Inner projections for two particles on a 3-sphere, with dipolar repulsion

Two spin-½ fermions on the surface of a 3-sphere in ℝ⁴ have H = −½(∇₁² + ∇₂²) + V, with V = 8/r³ along the chord r, for unit radius. E is the second level of symmetry ¹P°, whose states are functions of r times z₁ + z₂.

Bounds are rounded outwards (lower ones down, upper ones up). Gaps come from the printed numbers.

Write the state as f(r) times the free state with orbital momenta 0 and 1. On f, H = 3/2 + K + V, and means ⟨…⟩ have the weight r²(4 − r²)^(3/2) on [0, 2]. Here Krᵏ = ¼k(k + 6) rᵏ − k(k + 1) rᵏ⁻², so Kr = −2/r + (7/4)r, Kr² = −6 + 4r² and Kr³ = −12r + (27/4)r³. Its levels are 0, 4, 10, 18, 28, … ⟨Krᵏ⟩ = 0 and ⟨r⟩ = μ = (128/35)/π ≈ 1.164105 give ⟨r⁻¹⟩ = (7/8)μ, ⟨r²⟩ = 3/2, ⟨r³⟩ = (16/9)μ, ⟨r⁴⟩ = 3, ⟨r⁵⟩ = (128/33)μ, ⟨r⁶⟩ = 7, ⟨r⁷⟩ = (4096/429)μ, ⟨r⁸⟩ = 18 and ⟨r⁹⟩ = (32768/1287)μ.

Schwarz's inequality gives V ≥ |g⟩⟨g|/⟨g²/V⟩ for any g. Choosing g = (K − ε)f makes this weaker repulsion solvable: it lifts as many of K's levels above ε as the quadratic form G = ⟨fg⟩ + ⟨g²/V⟩ has negative directions. Try f = 1 − (2/3)r², with Kf = 4 − (8/3)r² and 1/V = r³/8:
⟨f²⟩ = ⟨1 − (4/3)r² + (4/9)r⁴⟩ = 1 − 2 + 4/3 = 1/3
⟨r³f²⟩ = ⟨r³ − (4/3)r⁵ + (4/9)r⁷⟩ = (16/9)μ − (512/99)μ + (16384/3861)μ = (3280/3861)μ.
So G ≈ 0.123616(ε − 4)² − 0.333333(ε − 4), negative from 4.000 to 6.697. Hence E − 3/2 ≥ 6.696.

At ε = 10.42, two of three levels must be lifted:
f = 1 − 0.31484r − 0.8109r² + 0.36145r³
g = 0.62968/r − 5.5546 − 1.6077372r + 5.205978r² − 1.3265215r³
⟨fg⟩ ≈ −0.6277
⟨g²/V⟩ ≈ 0.5039;
f = 1 + 12.624r − 27.727r² + 12.254r³
g = −25.248/r + 155.942 − 256.49808r + 178.00734r² − 44.97218r³
⟨fg⟩ ≈ −7.31610
⟨g²/V⟩ ≈ 7.31470.
G ≈ [[−0.1238, 1.99×10⁻⁵], [1.99×10⁻⁵, −0.00140]] is negative definite, so E − 3/2 ≥ 10.42. Bazley's projection on 2, 3, 4, 8 and 16 of K's eigenfunctions gives 10.000, 10.633, 10.752, 10.81219 and 10.8129919.

Building f from the first n of 1, r, r², …, with Rayleigh–Ritz in r, r², r³, …, encloses E − 3/2. Gaps are relative to V's shift of this level, about 6.81.
n | lower | upper | gap | time
3 | 9.99 | 11.54 | 23% | 20 ms
4 | 10.42 | 10.82 | 5.9% | 20 ms
6 | 10.81275 | 10.81331 | 0.0082% | 20 ms
8 | 10.812976 | 10.813017 | 0.00060% | 30 ms
12 | 10.81299347 | 10.81299385 | 5.6×10⁻⁶% | 70 ms
16 | 10.8129935556 | 10.8129935639 | 1.2×10⁻⁷% | 0.11 s
So 12.3129935556 ≤ E ≤ 12.3129935639.